Josephson array at offset charge 1/4 on the Kekulé honeycomb lattice: moment bootstrap

On the infinite Kekulé honeycomb lattice (disjoint hexagons, joined by link bonds), each site has a phase θ and an integer charge n = −i∂/∂θ. A site has 2 hexagon bonds and 1 link bond. With ν = n − 1/4 and θ_ij = θ_i − θ_j,
H = ½ Σ ν_i² − 0.1 Σ_hexagon cos θ_ij − 0.025 Σ_link cos θ_ij.
Bound the ground-state energy per site, e.

Bounds and proved ranges are rounded outwards (lower ends down, upper ends up). Gaps come from the rounded bounds.

A first lower bound is an uncertainty relation. Let C + iS = 0.1 Σ_hexagon exp i(θ − θ_j) + 0.025 exp i(θ − θ_link) around a site, so that C² + S² ≤ 0.050625. For A = ν − i(0.9)S, A†A ≥ 0 reads ν² ≥ 0.9C − 0.81S². A site's energy is at least ½ν² − ½C ≥ 0.405C² − 0.05C − 6561/320000, so e ≥ −0.023. Using instead ν² ≥ 1/16 and C ≤ 0.225 gives −0.08125.

Trial states give the upper bounds 1/32 from mean-field theory, which has n = 0; 0.027900 from a product of clusters of 4 sites. A pair gas starts from n = 0 everywhere, with energy 0.03125. Exciting a bond to the normalized first-order correction to its two sites costs Δ = 1, with matrix element τ = 0.05√2 and 0.017678 on hexagon and link bonds. Let ψ be the square root of a distribution that excites disjoint bonds with weight y² each, y = 0.07 and 0.017. As ψ ≥ 0 and no off-diagonal element of H is positive, other hops can be dropped, and a bond that is excited with probability w adds at most w(Δ − 2τ/y). The monomer–dimer recursion gives w ≥ 0.0048264 and 0.00028336. With 1 and 1/2 bonds per site that adds at most −0.0050773, so e ≤ 0.026173.

The bootstrap works with the moments of a large periodic lattice's ground state, which stays a ground state when averaged over the space group, complex conjugation and the global phase. Let 1 be a neighbour of site 0 across a hexagon bond and 2 be a neighbour across a link bond, with a prime for another such neighbour, and average over the choices. Products are Weyl-ordered. Then
e = ½⟨ν²⟩ − 0.1⟨cos(θ₀ − θ₁)⟩ − 0.0125⟨cos(θ₀ − θ₂)⟩.
Minimizing this under constraints that the ground state obeys gives a lower bound. For any operators O, the matrix ⟨O†O′⟩ is positive (positivity), and ⟨[H, O]⟩ = 0 (stationarity). As no O can lower the energy, the matrix G(O, O′) = ½⟨O†[H, O′] + O′†[H, O]⟩ is positive too (stability). For example,
⟨[H, ν₀ exp i(θ₀ − θ₁)]⟩ = −0.05 − 0.05⟨cos(θ₁ − θ₁′)⟩ − 0.0125⟨cos(θ₁ − θ₂)⟩ − ⟨ν₀ν₁ cos(θ₀ − θ₁)⟩ + ⟨ν₀² cos(θ₀ − θ₁)⟩ + 0.05⟨cos(2θ₀ − 2θ₁)⟩ + 0.05⟨cos(2θ₀ − θ₁ − θ₁′)⟩ + 0.0125⟨cos(2θ₀ − θ₁ − θ₂)⟩ = 0
⟨[H, ν₀ exp i(θ₀ − θ₂)]⟩ = −0.0125 − 0.1⟨cos(θ₁ − θ₂)⟩ − ⟨ν₀ν₂ cos(θ₀ − θ₂)⟩ + ⟨ν₀² cos(θ₀ − θ₂)⟩ + 0.0125⟨cos(2θ₀ − 2θ₂)⟩ + 0.1⟨cos(2θ₀ − θ₁ − θ₂)⟩ = 0
G(exp(iθ), exp(iθ)) = 1/2 + ⟨ν⟩
G(exp(−iθ), exp(−iθ)) = 1/2 − ⟨ν⟩
G(exp i(θ₀ − θ₁), exp i(θ₀ − θ₁)) = 1

The first rung is positivity for the operators 1, ν₀, and ν_j and exp ±iθ_0j for the 3 neighbours j of site 0. Later rungs add stationarity and stability, which grow with the moments in use, and these groups of operators (not counting any that the first rung has):
phases (19 operators): exp iθ within three steps
far (51 operators): ν and exp iθ_ij on bonds with an end within two steps
two-step (18 operators): exp iθ_ik for two-step paths ijk that contain site 0
doubles (24 operators): exp 2iθ_ij on bonds at site 0, and exp ±i(θ_ji + θ_jk) for paths ijk that contain site 0
kicks (40 operators): exp iθ_i times 1, ν_i, ν_j or exp iθ_ij, and adjoints, on the same bonds
currents (12 operators): ν_i exp ±iθ_ij there
integers: ⟨O†N(N − 1)O′⟩ is positive for phase factors O, as N = n₀ or n₀ + n_j is a whole number
Each dual certificate is checked in interval arithmetic. Its residual is controlled by a priori bounds from ⟨ν²⟩ ≤ 0.29, which holds because e is at most the energy of n = 0.

Each row keeps the earlier constraints. Where there was a choice, the first column shows the gap that each candidate would leave, and the best was taken. Gaps to 0.026173 are relative to the best trial state's gain over the state n = 0, which is 1/32 − 0.026173 = 0.005077.
gap if added | added | moments | largest matrix | e ≥ | gap | seconds (other candidates excluded)
– | first rung | 19 | 11 | −0.015897 | 829% | 0.02
phases 829%, far 794%, two-step 741%, doubles 695%, kicks 642%, currents 644%, integers 234%, stationarity 829%, stability 829% | integers | 77 | 11 | 0.014297 | 234% | 0.03
phases 209%, far 209%, two-step 109%, doubles 162%, kicks 33%, currents 31%, stationarity 197%, stability 233% | currents | 84 | 23 | 0.024581 | 31% | 0.04
phases 31%, far 27%, two-step 18%, doubles 20%, kicks 29%, stationarity 29%, stability 31% | two-step | 237 | 41 | 0.025283 | 18% | 0.09
phases 18%, far 16%, doubles 9.4%, kicks 17%, stationarity 15%, stability 18% | doubles | 409 | 65 | 0.025695 | 9.4% | 0.2
phases 9.4%, far 8.7%, kicks 9.4%, stationarity 7.3%, stability 9.4% | stationarity | 409 | 65 | 0.025800 | 7.3% | 0.2
phases 7.3%, far 6.9%, kicks 7.3%, stability 7.3% | far | 873 | 116 | 0.025824 | 6.9% | 0.9
phases 6.9%, kicks 6.9%, stability 6.9% | phases | 884 | 116 | 0.025824 | 6.9% | 1
kicks 6.9%, stability 6.9% | kicks | 915 | 116 | 0.025824 | 6.9% | 1
– | stability | 1037 | 116 | 0.025824 | 6.9% | 2
The last rung has 86 stationarity equations. Its gap is 621% without integers, 21% without currents, 13% without two-step, 12% without doubles, 8.7% without stationarity, 7.3% without far and still 6.9% without any one of phases, kicks or stability.

Some optimal moments of the first and last rungs follow. They are uncertified, and quantities at an optimum use their unrounded values. Extremizing a moment on the last rung, with the energy held below the best trial state's, proves a range for it. A dash marks a first-rung moment that isn't in e.
moment | first rung | last rung | proved range
⟨ν⟩ | – | −0.2493 | −0.2511 to −0.2433
⟨ν²⟩ | 0.0276 | 0.0747 | 0.0719 to 0.0786
⟨cos(θ₀ − θ₁)⟩ | 0.268 | 0.110 | 0.094 to 0.125
⟨cos(θ₀ − θ₂)⟩ | 0.231 | 0.038 | 0.007 to 0.061
⟨ν₀ν₁⟩ | – | 0.0565 | 0.0521 to 0.0580
⟨cos(2θ₀ − 2θ₁)⟩ | – | −0.0003 | −0.004 to 0.011
The bounds leave open whether the mean charge ⟨n⟩ = ⟨ν⟩ + 1/4 is exactly 0. In all, 0.025824 ≤ e ≤ 0.026173. Fitted to the last rung's moments, the operator A ≈ ν₀ + 0.25 − 0.1i Σ_hexagon sin θ_0j − 0.03i Σ_link sin θ_0j + 0.0054i Σ_hexagon sin 2θ_0j + 0.0016i Σ_link sin 2θ_0j has ⟨A†A⟩ = 0.00036 before rounding, against 0.075 for its first term alone, so its square is a nearly tight constraint.

With integers, currents, two-step, doubles and stationarity added, at other Josephson couplings:
factor | e ≥ | trial state's e | ⟨ν⟩
1/4 | 0.0309267 | 0.0309282 | −0.25001 to −0.24998
1/2 | 0.029944 | 0.029967 | −0.25007 to −0.24978
2 | 0.0030 | 0.0118 | −0.27 to −0.02
4 | −0.100 | −0.062 | −0.31 to 0.25